A Jastrow factor for the transverse-field Ising model on a triangle with three tails

Each site has a spin ½ with Pauli matrices X, Y, Z, and a string is a product of these. Enclose the lowest eigenvalue E₀ of
  (a) H = −Z₁Z₂ − Z₁Z₃ − 2Z₁Z₄ − Z₂Z₃ − 2Z₂Z₅ − 2Z₃Z₆ − 5X₁ − 5X₂ − 5X₃ − 5X₄ − 5X₅ − 5X₆
  (b) H = −Z₁Z₂ − Z₁Z₃ − Z₁Z₄ − Z₂Z₃ − Z₂Z₅ − Z₃Z₆ − 3X₁ − 3X₂ − 3X₃ − 3X₄ − 3X₅ − 3X₆

Bounds are rounded outwards (lower ones down, upper ones up). Percentages come from the rounded numbers as printed.

(a) Call a bond broken if its ZZ term is positive, and let ψ be the product of a factor x for each broken bond. No off-diagonal element of H is positive, so the least value of Hψ/ψ is a lower bound (Barta). Flipping a spin multiplies ψ by x for each of its bonds that breaks, and by 1/x for each that heals. Divide the size of each ZZ coupling into shares for its first and second site. Then Hψ/ψ is a sum over sites of a field term, the coefficient of X times those factors, and a bond term, the shares of the broken bonds minus those of the others. Each site can be minimized separately. Take
bond | x | shares of its two sites
1–2 | 7/8 | 1/2, 1/2
1–3 | 7/8 | 1/2, 1/2
1–4 | 4/5 | 1, 1
2–3 | 7/8 | 1/2, 1/2
2–5 | 4/5 | 1, 1
3–6 | 4/5 | 1, 1
Each line names a site's bonds, and gives its field term plus its bond term for every pattern, in binary order with 1 for broken (00, 01, 10, 11 for two bonds):
  sites 1 (1–2, 1–3, 1–4), 2 (1–2, 2–3, 2–5) and 3 (1–3, 2–3, 3–6), x = (7/8, 7/8, 4/5), shares (1/2, 1/2, 1): −49/16 − 2, −1225/256, −4 − 1, −25/4 + 1, −4 − 1, −25/4 + 1, −256/49, −400/49 + 2; least −302/49
  sites 4 (1–4), 5 (2–5) and 6 (3–6), x = (4/5), shares (1): −4 − 1, −25/4 + 1; least −21/4
So E₀ ≥ −302/49 − 302/49 − 302/49 − 21/4 − 21/4 − 21/4 = −6711/196 ≥ −34.2398.

For an upper bound, take these blocks side by side (unnormalized, with Z = 1 on ↑):
  5|↑↑⟩ + 4|↑↓⟩ + 4|↓↑⟩ + 5|↓↓⟩ on sites 1 and 4, with ⟨X₁⟩ = ⟨X₄⟩ = 40/41, ⟨Z₁⟩ = 0, ⟨Z₁Z₄⟩ = 9/41
  5|↑↑⟩ + 4|↑↓⟩ + 4|↓↑⟩ + 5|↓↓⟩ on sites 2 and 5, with ⟨X₂⟩ = ⟨X₅⟩ = 40/41, ⟨Z₂⟩ = 0, ⟨Z₂Z₅⟩ = 9/41
  5|↑↑⟩ + 4|↑↓⟩ + 4|↓↑⟩ + 5|↓↓⟩ on sites 3 and 6, with ⟨X₃⟩ = ⟨X₆⟩ = 40/41, ⟨Z₃⟩ = 0, ⟨Z₃Z₆⟩ = 9/41
A term's mean is the product of its parts' means in the blocks. This gives ⟨H⟩ = −2·(9/41) − 2·(9/41) − 2·(9/41) − 5·(40/41) − 5·(40/41) − 5·(40/41) − 5·(40/41) − 5·(40/41) − 5·(40/41) = −1254/41 ≤ −30.5853.

Hence −34.2398 ≤ E₀ ≤ −30.5853, a gap of 12% of the trial energy's depth below the spectrum's mean (at 0). Numerically (uncertified) E₀ ≈ −30.7667, so the lower bound has 95% of the slack.

(b) Take
bond | x | shares of its two sites
1–2 | 7/8 | 1/2, 1/2
1–3 | 7/8 | 1/2, 1/2
1–4 | 4/5 | 1/2, 1/2
2–3 | 7/8 | 1/2, 1/2
2–5 | 4/5 | 1/2, 1/2
3–6 | 4/5 | 1/2, 1/2
The site terms are
  sites 1 (1–2, 1–3, 1–4), 2 (1–2, 2–3, 2–5) and 3 (1–3, 2–3, 3–6), x = (7/8, 7/8, 4/5), shares (1/2, 1/2, 1/2): −147/80 − 3/2, −735/256 − 1/2, −12/5 − 1/2, −15/4 + 1/2, −12/5 − 1/2, −15/4 + 1/2, −768/245 + 1/2, −240/49 + 3/2; least −333/98
  sites 4 (1–4), 5 (2–5) and 6 (3–6), x = (4/5), shares (1/2): −12/5 − 1/2, −15/4 + 1/2; least −13/4
So E₀ ≥ −333/98 − 333/98 − 333/98 − 13/4 − 13/4 − 13/4 = −3909/196 ≥ −19.9439.

For an upper bound, take these blocks side by side:
  5|↑↑⟩ + 4|↑↓⟩ + 4|↓↑⟩ + 5|↓↓⟩ on sites 1 and 4, with ⟨X₁⟩ = ⟨X₄⟩ = 40/41, ⟨Z₁⟩ = 0, ⟨Z₁Z₄⟩ = 9/41
  5|↑↑⟩ + 4|↑↓⟩ + 4|↓↑⟩ + 5|↓↓⟩ on sites 2 and 5, with ⟨X₂⟩ = ⟨X₅⟩ = 40/41, ⟨Z₂⟩ = 0, ⟨Z₂Z₅⟩ = 9/41
  5|↑↑⟩ + 4|↑↓⟩ + 4|↓↑⟩ + 5|↓↓⟩ on sites 3 and 6, with ⟨X₃⟩ = ⟨X₆⟩ = 40/41, ⟨Z₃⟩ = 0, ⟨Z₃Z₆⟩ = 9/41
This gives ⟨H⟩ = −9/41 − 9/41 − 9/41 − 3·(40/41) − 3·(40/41) − 3·(40/41) − 3·(40/41) − 3·(40/41) − 3·(40/41) = −747/41 ≤ −18.2195.

Hence −19.9439 ≤ E₀ ≤ −18.2195, a gap of 9.5% of the trial energy's depth below the spectrum's mean (at 0). Numerically E₀ ≈ −18.5494, so the lower bound has 81% of the slack.